Raising a 2-RDM bound without knowing the answer: two Si–H σ bonds and one Si–Si σ bond of the molecule O[Si](F)(F)[SiH3] with its Si2–Si5 bond stretched to 3.55 Å

The molecule F₂H₄OSi₂ (SMILES O[Si](F)(F)[SiH3], with its heavy atoms numbered from the left), with its Si2–Si5 bond stretched from 2.28 to 3.55 Å. Bond lengths in Å: Si5–H8, Si5–H9 1.47. We keep 6 electrons in 6 delocalized RHF/6-31G orbitals, named by their main parts, and freeze the other 52. Filled in the mean field: 1 = σ(Si5–H8) + σ(Si5–H9), 2 = σ(Si5–H8) − σ(Si5–H9), 3 = σ(Si2–Si5). Empty: 4 = σ*(Si2–Si5), 5 = σ*(Si5–H8) − σ*(Si5–H9), 6 = σ*(Si5–H8) + σ*(Si5–H9).

H = Σ h_pq E_pq + ½ Σ (pq|rs)(E_pq E_rs − δ_qr E_ps), where E_pq = a_p†a_q + b_p†b_q, and a and b annihilate up and down electrons. Our bounds are for this finite model, defined by these rounded integrals, with h_pq = h_qp, (pq|rs) = (qp|rs) = (rs|pq) and all others zero. Repulsion integrals under 12 were replaced by their mean field. All energies are in millihartree.
h11 = −2225, h22 = −2033, h33 = −1604, h44 = −1544, h55 = −1461, h66 = −1535, h13 = 43, h14 = 49, h16 = −95, h25 = 11, h34 = 219, h36 = 19, h46 = 47
(11|11) = 436, (11|22) = 407, (11|33) = 221, (11|44) = 273, (11|55) = 369, (11|66) = 422, (22|22) = 411, (22|33) = 210, (22|44) = 253, (22|55) = 377, (22|66) = 402, (33|33) = 344, (33|44) = 308, (33|55) = 226, (33|66) = 211, (44|44) = 317, (44|55) = 268, (44|66) = 259, (55|55) = 381, (55|66) = 371, (66|66) = 434
(12|12) = 138, (13|13) = 20, (14|14) = 30, (15|15) = 44, (16|16) = 75, (24|24) = 12, (25|25) = 79, (26|26) = 77, (34|34) = 93, (35|35) = 13, (45|45) = 20, (46|46) = 18, (56|56) = 83
(11|13) = −31, (11|16) = 21, (11|25) = −30, (11|34) = −75, (11|46) = −20, (22|13) = −32, (22|16) = −20, (22|25) = −37, (22|34) = −69, (22|46) = −19, (33|13) = 28, (33|14) = −18, (33|16) = 16, (33|25) = 23, (33|34) = 51, (44|13) = 20, (44|14) = −27, (44|16) = 32, (44|25) = 30, (55|13) = −16, (55|16) = −13, (55|34) = −70, (55|46) = −13, (66|13) = −37, (66|25) = −49, (66|34) = −72, (66|46) = −16
(12|15) = −39, (12|23) = −24, (12|24) = 14, (12|26) = −81, (12|35) = 31, (12|45) = −35, (12|56) = 95, (13|14) = −20, (13|25) = 22, (14|16) = −14, (14|25) = −24, (14|34) = 13, (14|46) = 12, (15|23) = 16, (15|24) = −16, (15|26) = 49, (15|56) = −45, (16|25) = 50, (16|34) = −12, (16|36) = −16, (23|26) = 19, (23|56) = −21, (24|26) = −15, (24|56) = 16, (25|36) = −16, (25|46) = 14, (26|35) = −21, (26|45) = 20, (26|56) = −72, (35|45) = −15, (35|56) = 21, (36|46) = −12, (45|56) = −22

We want a good lower bound on the energy E of the lowest singlet, and will compare with a trial state only at the end. The variational 2-RDM (two-electron reduced density matrix) lower bound, or bootstrap, is a semidefinite program. Its unknowns are the one- and two-body moments (expectation values), and it minimizes ⟨H⟩ under conditions that the true state meets. The moments that it finds, the minimizer, need not be those of any state. They can be taken real, and averaged over spin rotations and the changes of orbitals' signs that leave H unchanged. We start with the sum rules ⟨N⟩ = 6, ⟨E_pq N⟩ = 6⟨E_pq⟩ and ⟨S²⟩ = 0, and with ⟨O†O⟩ ≥ 0 for every O that removes two electrons (the P condition), adds two (Q) or moves one (G). At each step we try further conditions, going on to larger ones, up to a limit, if none gains much. We shortlist them by their results, and from that list keep the cheapest that gains at least half as much as the best.

For orbital 1, say, α1 = a1†a1, β1 = b1†b1, α1′ = 1 − α1, n1 = E11, m1 = 2 − n1, and S1 is its spin. Numbers are computed in floating point unless they are called proved. Proved bounds are rounded outwards. Unproved energies and gains can be off by 1 in their last digit, as we round them so that they add up. Working uses the printed numbers, an expectation value given without working uses the unrounded moments, and a 0 may be a small number rounded.

Step 1. P, Q and G give −7553.074. We show a few of the moments, rounded, in units of 10⁻⁴.
moment | meaning | minimizer
n4 | electrons in σ*(Si2–Si5) | 1000
m3 | holes in σ(Si2–Si5) | 960
m2 | holes in orbital 2 | 325
m3n4 | holes in σ(Si2–Si5) times electrons in σ*(Si2–Si5) | 1883
m2n5 | holes in orbital 2 times electrons in orbital 5 | 445
m1n6 | holes in orbital 1 times electrons in orbital 6 | 396
S1·S2 | spin correlation of orbital 1 and orbital 2 | −49
S5·S6 | spin correlation of orbital 5 and orbital 6 | −38
S4·S5 | spin correlation of σ*(Si2–Si5) and orbital 5 | −23
E43² | a pair from σ(Si2–Si5) to σ*(Si2–Si5) | −4068
E52² | a pair from orbital 2 to orbital 5 | −1492
E61² | a pair from orbital 1 to orbital 6 | −1335

Erdahl's T1 condition is ⟨O†O + OO†⟩ ≥ 0 for any sum O of products of three annihilators. The three-body terms cancel. T2 is like T1, but for products of a creator followed by two annihilators. The negative eigenvalues of the whole T1 matrix, over spin orbitals, add up to −2516 in those units, with most weight on products of the orbitals 345 (9%), 126 (9%), 146 (6%) and 236 (6%). Those of T2 add up to −11765, led by 3†16 (3%), 1†34 (3%), 1†23 (3%) and 4†26 (3%).

To find the numbered tests, we scan thousands of simple inequalities at the minimizer, and pick a few that it breaks, favouring short ones with a large estimated gain.

(1) This tests the amplitude for moving a pair from orbital 5 to orbital 6 with the T2 operators u = b5†b1a6, v = b6†b1a5 and w = a3†a5a6, writing (u,v) for ⟨u†v + vu†⟩.
(u,u) = ⟨β1β5′α6 + β1′β5α6′⟩ = ⟨α6 + β1′β5 − β1′α6 − β5α6⟩ = 133 + 59 − 100 − 80 = 12
(v,v) = ⟨β1α5β6′ + β1′α5′β6⟩ = ⟨α5 − β1′α5 + β1′β6 − α5β6⟩ = 135 − 66 + 98 − 80 = 87
(w,w) = ⟨α3′α5α6 + α3α5′α6′⟩ = ⟨1 − α3′ − α5 − α6 + α3′α5 + α3′α6 + α5α6⟩ = 10000 − 480 − 135 − 133 + 53 + 53 + 54 = 9412
(u,v) = ⟨−a6†b6†b5a5⟩ = −48
(u,w) = ⟨a5†b5†b1a3⟩ = −301
(v,w) = ⟨−a6†b6†b1a3⟩ = −272
For O = 20u + 11v + w, (O,O) = 400(12) + 121(87) + 9412 + 440(−48) + 40(−301) + 22(−272) = −14405, which is impossible.

(2) X = α1′ + α2′ − α6 takes integer values, so X(X − 1) ≥ 0.
⟨½X(X − 1)⟩ = ⟨α6 + α1′α2′ − α1′α6 − α2′α6⟩ = 133 + 43 − 98 − 97 = −19, which is impossible.

T2′ extends T2 by letting each of its two squares add its own single annihilators, on any of the same orbitals, to O. Braces limit O to some orbitals. Three sets in braces give the orbitals for each of O's three factors. Doublet or quartet limits O to that spin. We can ask that a few orbitals have a positive reduced density matrix, with only the electron numbers and spins that the other orbitals can complete. Its higher moments are new unknowns, shared with any other condition on those orbitals.
A condition's cost is its number of Lagrange multipliers: one for an equation or inequality, and r(r + 1)/2 for each spin block with r rows, which makes 2034 for P, Q and G. Its least eigenvalue is that of its matrix at the current minimizer, in the moments' units, with a row for each distinct product of operators. Its gain is the rise in the bound when we add it and solve again. A density matrix has a row for each allowed state. Higher moments are chosen to make the least eigenvalue as large as possible, even where kept conditions share them.
To search for good orbitals for a type of condition, we estimate the gains of many choices, solve with up to three of the most promising, and list the best. Other candidates may just take the orbitals of a numbered test. In all we solve with 19 conditions, and list 9.
condition | cost | least eigenvalue | gain
(1) alone | 1 | – | 0.347
(2) alone | 1 | – | 0.180
(1) with any coefficients | 6 | −28 | 0.400
(2) for every choice of orbitals | 20 | – | 0.180
T1 on {1,3,4} | 37 | −25 | 0.403
quartet T2 on {1,3,4} | 45 | −32 | 0.398
T2′ on {5,6} | 81 | −2.7 | 0.010
density matrix of {1,3,4} | 105 | −4.7 | 0.799
T2 on {1,4,6}†{3}{1,3,4} | 141 | −33 | 0.309
We keep (1) with any coefficients, and the bound rises to −7552.674.

Step 2. From here on we mostly pick moments that have changed a lot, or that a test below depends on.
moment | meaning | last minimizer | minimizer
m1n5 | holes in orbital 1 times electrons in orbital 5 | 250 | 298
m2n6 | holes in orbital 2 times electrons in orbital 6 | 370 | 401
S5·S6 | spin correlation of orbital 5 and orbital 6 | −38 | −24
E21E54 | electrons from orbital 1 to orbital 2 and from σ*(Si2–Si5) to orbital 5 | 122 | 145
E42E62 | electrons from orbital 2 to σ*(Si2–Si5) and from orbital 2 to orbital 6 | 430 | 544

The negative eigenvalues of T1 add up to −2581, led by 345 (8%), 146 (7%), 126 (7%) and 235 (7%). Those of T2 add up to −11857, led by 3†16 (3%), 1†34 (3%), 1†23 (3%) and 2†14 (3%).

(3) X = α1′ + α2′ − β6 takes integer values, so X(X − 1) ≥ 0.
⟨½X(X − 1)⟩ = ⟨β6 + α1′α2′ − α1′β6 − α2′β6⟩ = 135 + 53 − 98 − 97 = −7, which is impossible.

(4) This tests the amplitude for moving two electrons from orbital 1 and σ*(Si2–Si5) to orbitals 2 and 5 with the T2 operators u = b4†a2a5, v = b5†a1a5 and w = b6†a1a6.
(u,u) = ⟨α2β4′α5 + α2′β4α5′⟩ = ⟨α5 + α2′β4 − α2′α5 − β4α5⟩ = 132 + 36 − 109 − 47 = 12
(v,v) = ⟨α1α5β5′ + α1′α5′β5⟩ = ⟨α5 − α1′α5 + α1′β5 − α5β5⟩ = 132 − 73 + 76 − 108 = 27
(w,w) = ⟨α1α6β6′ + α1′α6′β6⟩ = ⟨α6 − α1′α6 + α1′β6 − α6β6⟩ = 135 − 96 + 98 − 118 = 19
(u,v) = ⟨−a2†b5†b4a1⟩ = −40
(u,w) = 0
(v,w) = ⟨−a5†b6†b5a6⟩ = −16
For O = u + v + w, (O,O) = 12 + 27 + 19 + 2(−40) + 2(0) + 2(−16) = −54, which is impossible.

The stability condition is ⟨[O†, [H, O]]⟩ ≥ 0 for every combination O of the E_pq, which keeps N and S and so can't lower the energy.
We solve with 18 conditions, and list 8.
condition | cost | least eigenvalue | gain
(4) with any coefficients | 6 | −23 | 0.239
T2 on {4,6} | 39 | −0.37 | 0.000
density matrix of {1,2,6} | 105 | −1.1 | 0.179
T1 on {1,3,4,6} | 220 | −56 | 1.354
quartet T2 on {1,3,4,6} | 300 | −50 | 1.196
T1 on {2,5}{3,4}{1,4,6} | 308 | −58 | 1.605
T2 on {1,3}†{1,3}{3,4,6} | 308 | −48 | 0.607
stability condition | 666 | – | 0.000
We keep T1 on {1,3,4,6}, and the bound rises to −7551.320.

Step 3.
moment | meaning | last minimizer | minimizer
m1m3 | holes in orbital 1 times holes in σ(Si2–Si5) | 259 | 155
m1n4 | holes in orbital 1 times electrons in σ*(Si2–Si5) | 285 | 188
m2n5 | holes in orbital 2 times electrons in orbital 5 | 442 | 383
E12E65 | electrons from orbital 2 to orbital 1 and from orbital 5 to orbital 6 | −88 | −117
E21E65 | electrons from orbital 1 to orbital 2 and from orbital 5 to orbital 6 | −169 | −191

The negative eigenvalues of T1 add up to −1660, led by 345 (13%), 126 (10%), 235 (6%) and 145 (6%). Those of T2 add up to −6727, led by 2†34 (3%), 4†26 (3%), 5†26 (3%) and 6†34 (2%).

(5) This tests the amplitude for moving two electrons from orbitals 1 and 5 to orbitals 2 and 6 with the T2 operators u = b6†a1a6, v = b5†a2a6 and w = b6†a3a6.
(u,u) = ⟨α1α6β6′ + α1′α6′β6⟩ = ⟨α6 − α1′α6 + α1′β6 − α6β6⟩ = 132 − 85 + 82 − 107 = 22
(v,v) = ⟨α2β5′α6 + α2′β5α6′⟩ = ⟨α6 + α2′β5 − α2′α6 − β5α6⟩ = 132 + 97 − 97 − 63 = 69
(w,w) = ⟨α3α6β6′ + α3′α6′β6⟩ = ⟨α6 − α3′α6 + α3′β6 − α6β6⟩ = 132 − 34 + 38 − 107 = 29
(u,v) = ⟨−a2†b6†b5a1⟩ = 48
(u,w) = ⟨a3†a1α6 − a3†a1β6⟩ = 14 − 17 = −3
(v,w) = ⟨−a2†b6†b5a3⟩ = −26
For O = 5u − 4v − 2w, (O,O) = 25(22) + 16(69) + 4(29) − 40(48) − 20(−3) + 16(−26) = −506, which is impossible.

A triangle inequality says that the probabilities of an occupation pattern on three spin orbitals and of its opposite have a nonnegative sum.
We solve with 18 conditions, and list 8.
condition | cost | least eigenvalue | gain
(5) with any coefficients | 6 | −13 | 0.184
quartet T2 on {4,5,6} | 45 | −17 | 0.108
density matrix of {1,3,4} | 105 | −0.85 | 0.151
T1 on {1,2,3,6} | 220 | −21 | 0.262
T1 on {2,5}{3,4}{1,4,6} | 308 | −50 | 1.242
T2 on {4,5,6} | 423 | −20 | 0.113
all triangle inequalities | 440 | −14 | 0.110
T1 on {2,5}{1,3,4}{1,3,4,6} | 543 | −52 | 1.898
We keep T1 on {2,5}{3,4}{1,4,6}, and the bound rises to −7550.078.

Step 4.
moment | meaning | last minimizer | minimizer
m1 | holes in orbital 1 | 231 | 221
m1m3 | holes in orbital 1 times holes in σ(Si2–Si5) | 155 | 92
n4n6 | electrons in σ*(Si2–Si5) times electrons in orbital 6 | 172 | 102
E52² | a pair from orbital 2 to orbital 5 | −1447 | −1500
E21E65 | electrons from orbital 1 to orbital 2 and from orbital 5 to orbital 6 | −191 | −205

The negative eigenvalues of T1 add up to −689, led by 146 (10%), 256 (9%), 235 (9%) and 134 (9%). Those of T2 add up to −3140, led by 2†16 (4%), 4†25 (4%), 1†25 (3%) and 6†25 (3%).

(6) This tests the amplitude for moving two electrons from orbitals 1 and 5 to orbitals 2 and 6 with the T2 operators u = b1†a1b5, v = b1†a2b6, w = b2†a1b4 and x = b2†a2b5.
(u,u) = ⟨α1β1′β5 + α1′β1β5′⟩ = ⟨α1′ − α1′β1′ − α1′β5 + β1′β5⟩ = 111 − 73 − 49 + 46 = 35
(v,v) = ⟨β1′α2β6 + β1α2′β6′⟩ = ⟨α2′ − β1′α2′ + β1′β6 − α2′β6⟩ = 158 − 62 + 73 − 75 = 94
(w,w) = ⟨α1β2′β4 + α1′β2β4′⟩ = ⟨α1′ − α1′β2′ − α1′β4 + β2′β4⟩ = 111 − 62 − 40 + 41 = 50
(x,x) = ⟨α2β2′β5 + α2′β2β5′⟩ = ⟨α2′ − α2′β2′ − α2′β5 + β2′β5⟩ = 158 − 124 − 101 + 98 = 31
(u,v) = ⟨a2†b6†b5a1⟩ = −52
(u,w) = ⟨−b2†b5†b4b1⟩ = −24
(u,x) = ⟨−a1†b2†b1a2⟩ = −27
(v,w) = 0
(v,x) = ⟨−b2†b6†b5b1⟩ = 50
(w,x) = ⟨a2†b5†b4a1⟩ = 30
For O = u + v + w − x, (O,O) = 35 + 94 + 50 + 31 + 2(−52) + 2(−24) − 2(−27) + 2(0) − 2(50) − 2(30) = −48, which is impossible.

We solve with 26 conditions, and list 11.
condition | cost | least eigenvalue | gain
(6) with any coefficients | 10 | −13 | 0.082
T2 on {1,2} | 39 | 7.2 | 0.000
density matrix of {1,2,5} | 105 | −0.76 | 0.063
quartet T2 on {1,2,4,6} | 300 | −12 | 0.102
all triangle inequalities | 440 | 1.4 | 0.000
T1 on {2,5}{1,3,4}{1,3,4,6} | 543 | −22 | 0.656
T2′ on {1,2,5} | 606 | −9.2 | 0.032
T1 on {2,5}{1,5,6}{1,3,4,5,6} | 808 | −26 | 0.914
T1 on {1,2,4,5,6} | 875 | −25 | 0.711
quartet T2 on {2,3,5,6}†{1,3,4,5,6}{2,3,4,5,6} | 1830 | −17 | 1.120
T1 on {2,5,6}{1,2,3,4,6}{1,2,4,5,6} | 1960 | −35 | 1.790
The last addition has cut the gain of all triangle inequalities from 0.110 to 0.000. We keep T1 on {2,5}{1,5,6}{1,3,4,5,6}, and the bound rises to −7549.164.

Step 5.
moment | meaning | last minimizer | minimizer
n5 | electrons in orbital 5 | 241 | 231
S1·S2 | spin correlation of orbital 1 and orbital 2 | −41 | −58
S5·S6 | spin correlation of orbital 5 and orbital 6 | −40 | −60
E12E65 | electrons from orbital 2 to orbital 1 and from orbital 5 to orbital 6 | −113 | −148
E51E62 | electrons from orbital 1 to orbital 5 and from orbital 2 to orbital 6 | −859 | −941

The negative eigenvalues of T1 add up to −385, led by 146 (14%), 235 (11%), 225 (7%) and 166 (6%). Those of T2 add up to −1867, led by 3†16 (4%), 2†16 (4%), 4†25 (4%) and 5†46 (3%).

(7) This tests the amplitude for moving a pair from orbital 5 to orbital 6 with the T2 operators u = b5†a4a6, v = b6†a4a5, w = b4†a4a5 and x = b4†a5a6.
(u,u) = ⟨α4β5′α6 + α4′β5α6′⟩ = ⟨β5 − α4β5 + α4α6 − β5α6⟩ = 116 − 36 + 22 − 54 = 48
(v,v) = ⟨α4α5β6′ + α4′α5′β6⟩ = ⟨β6 + α4α5 − α4β6 − α5β6⟩ = 121 + 27 − 23 − 54 = 71
(w,w) = ⟨α4β4′α5 + α4′β4α5′⟩ = ⟨β4 − α4β4 + α4α5 − β4α5⟩ = 494 − 464 + 27 − 36 = 21
(x,x) = ⟨β4′α5α6 + β4α5′α6′⟩ = ⟨β4 − β4α5 − β4α6 + α5α6⟩ = 494 − 36 − 23 + 14 = 449
(u,v) = ⟨−a6†b6†b5a5⟩ = −54
(u,w) = ⟨−a6†b4†b5a5⟩ = 16
(u,x) = ⟨−a5†b5†b4a4⟩ = −70
(v,w) = ⟨b6†b4 − b6†b4α4 − b6†b4α5⟩ = −36 − (−9) − (−19) = −8
(v,x) = ⟨a6†b6†b4a4⟩ = −4
(w,x) = ⟨a6†a4β4 − a6†a4α5⟩ = −9 − (−2) = −7
For O = 7u + 5v − 3w + x, (O,O) = 49(48) + 25(71) + 9(21) + 449 + 70(−54) − 42(16) + 14(−70) − 30(−8) + 10(−4) − 6(−7) = −425, which is impossible.

We solve with 9 conditions, and list 6.
condition | cost | least eigenvalue | gain
(7) with any coefficients | 10 | −5.6 | 0.026
T2 on {4,5,6}†{4,5}{5,6} | 276 | −8.3 | 0.045
T2′ on {4,5,6} | 606 | −9.6 | 0.045
density matrix of {1,3,4,6} | 860 | −0.53 | 0.614
T1 on {2,5,6}{1,2,3,4,6}{1,2,4,5,6} | 1960 | −18 | 0.876
all of T1 | 2695 | −20 | 1.233
We keep T1 on {2,5,6}{1,2,3,4,6}{1,2,4,5,6}, and the bound rises to −7548.288.

Step 6.
moment | meaning | last minimizer | minimizer
m3n5 | holes in σ(Si2–Si5) times electrons in orbital 5 | 133 | 86
n4n5 | electrons in σ*(Si2–Si5) times electrons in orbital 5 | 125 | 88
S2·S4 | spin correlation of orbital 2 and σ*(Si2–Si5) | −11 | −2
E21² | a pair from orbital 1 to orbital 2 | 127 | 116
E62² | a pair from orbital 2 to orbital 6 | −1161 | −1229

The negative eigenvalues of T1 add up to −78, led by 166 (10%), 344 (10%), 144 (8%) and 134 (6%). Those of T2 add up to −700, led by 3†34 (4%), 4†34 (4%), 6†34 (4%) and 4†36 (3%).

We solve with 13 conditions, and list 8.
condition | cost | least eigenvalue | gain
stability condition | 666 | – | 0.000
T1 on {1,2,3,4,6} | 875 | −6.1 | 0.057
quartet T2 on {1,2,3,4,6} | 1275 | −6.4 | 0.191
T2 on {1,3,4,6} | 2380 | −12 | 0.216
all of T1 | 2695 | −11 | 0.357
quartet T2 | 4095 | −11 | 0.469
T2′ on {1,2,3,4,6} | 10455 | −19 | 0.384
all of T2 | 27531 | −20 | 1.071
We keep all of T2, and the bound rises to −7547.217.

We stop here, as the conditions have grown too costly.

How much is still missing? The bound has risen by 5.857, while the sum of T2's negative eigenvalues, in units of 10⁻⁴, has gone from −11765 to 0. But that sum can't see what T2 itself misses, so a small one doesn't mean a small gap. To know, we need an upper bound.
A configuration lists the number of electrons in each orbital. The upper bound comes from a trial state, here the lowest singlet eigenvector, at −7547.162. Its main configurations, with their weights rounded down, are 222000 92.9%, 220200 4.2%, 112011 0.67%, 202020 0.45%, 202002 0.35%, 221100 0.28%. So the gap was 5.912 and is now 0.055, with 99% of it closed.

These six additions cost 30833. Leaving out each addition in turn would lose 0.000, 0.000, 0.000, 0.000, 0.000 and 1.071. So T1 on {2,5,6}{1,2,3,4,6}{1,2,4,5,6}, for one, could now be dropped. For comparison, P, Q and G would leave 0.769 with all of T1 at a cost of 2695, or 0.055 with all of T2′ at a cost of 30201.

For the conditions that we kept, the Lagrange multipliers write H as a constant plus terms with nonnegative expectation values (a sum-of-squares certificate, too long to print). Rounding them and the trial state, checking in exact arithmetic and rounding the result outwards proves −7547.217 ≤ E ≤ −7547.162.
Evaluating the certificate in the trial state shows where the remaining gap is, rounded so as to add up: 0.001 in P, 0.003 in Q, 0.008 in G and 0.043 in all of T2. The other conditions have under 0.001 each.